Width of the second band of the optical superlattice 1.5 cos 2x − 1.5 cos 4x + 4 cos 8x

An atom on the infinite line has H = −d²/dx² + V with V = 1.5 cos 2x − 1.5 cos 4x + 4 cos 8x, of period π, in recoil units. Bound the width of band 2, counting the lowest as 1.

Bounds are rounded outwards (lower ones down, upper ones up). Percentages, and bounds on the width for this V, come from the printed numbers.

V is even, so by Floquet theory gap n lies between the levels aₙ and bₙ that grow out of cos nx and sin nx. Band 2 runs from max(a₁, b₁) to min(a₂, b₂), and bounding all four as below shows that these are a₁ and a₂. Subdividing the period proves V ≥ v = −5.19, against −7 from the amplitudes alone.

a₁ is the lowest level among cos x, cos 3x, cos 5x, …, where
V cos x = 0.75 cos x − 0.75 cos 5x + 2 cos 7x + 2 cos 9x
V cos 3x = 2.75 cos 5x − 0.75 cos 7x + 2 cos 11x
V cos 5x = −0.75 cos x + 2.75 cos 3x + 0.75 cos 7x − 0.75 cos 9x + 2 cos 13x
Twice the mean of f(H − E)g, for f and g up to cos 5x, is the matrix

  [1.75 − E, 0, −0.75]
  [0, 9 − E, 2.75]
  [−0.75, 2.75, 25 − E]

At E = 1.73 its pivots in Gaussian elimination (exact in sign) are 0.0200, 7.27 and −5.90. As one is negative, min–max gives a₁ < 1.73. On the omitted waves H − E ≥ q² + v − E, where q ≥ 7 is the wave number. So the Schur complement is at least the matrix minus Σ uuᵀ/(q² + v − E), with u each wave's column of couplings. For the lower bound take E = 1.57:

omitted | u | denominator
cos 7x | (2, −0.75, 0.75) | 49 − 5.19 − 1.57 = 42.24
cos 9x | (2, 0, −0.75) | 81 − 5.19 − 1.57 = 74.24
cos 11x | (0, 2, 0) | 121 − 5.19 − 1.57 = 114.24
cos 13x | (0, 0, 2) | 169 − 5.19 − 1.57 = 162.24

The entries that change are
(1, 1): 0.18 − 4/42.24 − 4/74.24 ≈ 0.03142
(1, 2): 0 + 1.5/42.24 ≈ 0.03551
(1, 3): −0.75 − 1.5/42.24 + 1.5/74.24 ≈ −0.76531
(2, 2): 7.43 − 0.5625/42.24 − 4/114.24 ≈ 7.38167
(2, 3): 2.75 + 0.5625/42.24 ≈ 2.76332
(3, 3): 23.43 − 0.5625/42.24 − 0.5625/74.24 − 4/162.24 ≈ 23.38445

The pivots become 0.0314, 7.34 and 2.95. As none is negative, a₁ ≥ 1.57.

a₂ is the second level among 1, cos 2x, cos 4x, …, where
V × 1 = 1.5 cos 2x − 1.5 cos 4x + 4 cos 8x
V cos 2x = 0.75 − 0.75 cos 2x + 0.75 cos 4x + 1.25 cos 6x + 2 cos 10x
V cos 4x = −0.75 + 0.75 cos 2x + 2 cos 4x + 0.75 cos 6x − 0.75 cos 8x + 2 cos 12x
Up to cos 4x the matrix is

  [−2E, 1.5, −1.5]
  [1.5, 3.25 − E, 0.75]
  [−1.5, 0.75, 18 − E]

At E = 3.56 its pivots are −7.12, 0.00601 and −16.6. As two are negative, a₂ < 3.56. For the lower bound take E = 3.45:

omitted | u | denominator
cos 6x | (0, 1.25, 0.75) | 36 − 5.19 − 3.45 = 27.36
cos 8x | (4, 0, −0.75) | 64 − 5.19 − 3.45 = 55.36
cos 10x | (0, 2, 0) | 100 − 5.19 − 3.45 = 91.36
cos 12x | (0, 0, 2) | 144 − 5.19 − 3.45 = 135.36

The entries that change are
(1, 1): −6.9 − 16/55.36 ≈ −7.189017
(1, 3): −1.5 + 3/55.36 ≈ −1.445809
(2, 2): −0.2 − 1.5625/27.36 − 4/91.36 ≈ −0.300892
(2, 3): 0.75 − 0.9375/27.36 ≈ 0.715735
(3, 3): 14.55 − 0.5625/27.36 − 0.5625/55.36 − 4/135.36 ≈ 14.489729

The pivots become −7.19, 0.0121 and 0.594. As only one is negative, a₂ ≥ 3.45.

So 1.72 ≤ a₂ − a₁ ≤ 1.99. With other numbers of waves in each sector:

waves | a₁ | a₂ | uncertainty/width | time
2 | [1.56, 1.76] | [3.43, 3.57] | 18% | 2 ms
3 | [1.57, 1.73] | [3.45, 3.56] | 14% | 2 ms
4 | [1.586, 1.638] | [3.458, 3.512] | 5.7% | 2 ms
5 | [1.589782, 1.589876] | [3.459, 3.501] | 2.2% | 2 ms
6 | [1.589782, 1.589872] | [3.461753, 3.461806] | 0.0076% | 2 ms
7 | [1.589784, 1.589827] | [3.461754, 3.461781] | 0.0037% | 2 ms
8 | [1.5897850, 1.5897933] | [3.4617553, 3.4617634] | 0.00088% | 2 ms

The width therefore lies in [1.8719620, 1.8719784], about 62% of the free value 4 − 1.

A band's Wannier function is centred on x = 0 if its two edges have the same parity, and on π/2 otherwise (Kohn, Zak). Certified with up to 24 waves, and rounded outwards:

band | bottom | top | centre
1 | a₀ ≥ −0.52 | b₁ ≤ −0.13 | π/2
2 | a₁ ≥ 1.58 | a₂ ≤ 3.47 | 0
3 | b₂ ≥ 4.40 | a₃ ≤ 8.50 | π/2
4 | b₃ ≥ 9.07 | b₄ ≤ 14.01 | 0

Changing one amplitude:

amplitude of cos 8x | width of band 2
−4 | [1.69, 1.70]
0 | [1.80, 1.81]
2 | [1.84, 1.85]
4 | [1.87, 1.88]
8 | [1.87, 1.88]
12 | [1.83, 1.84]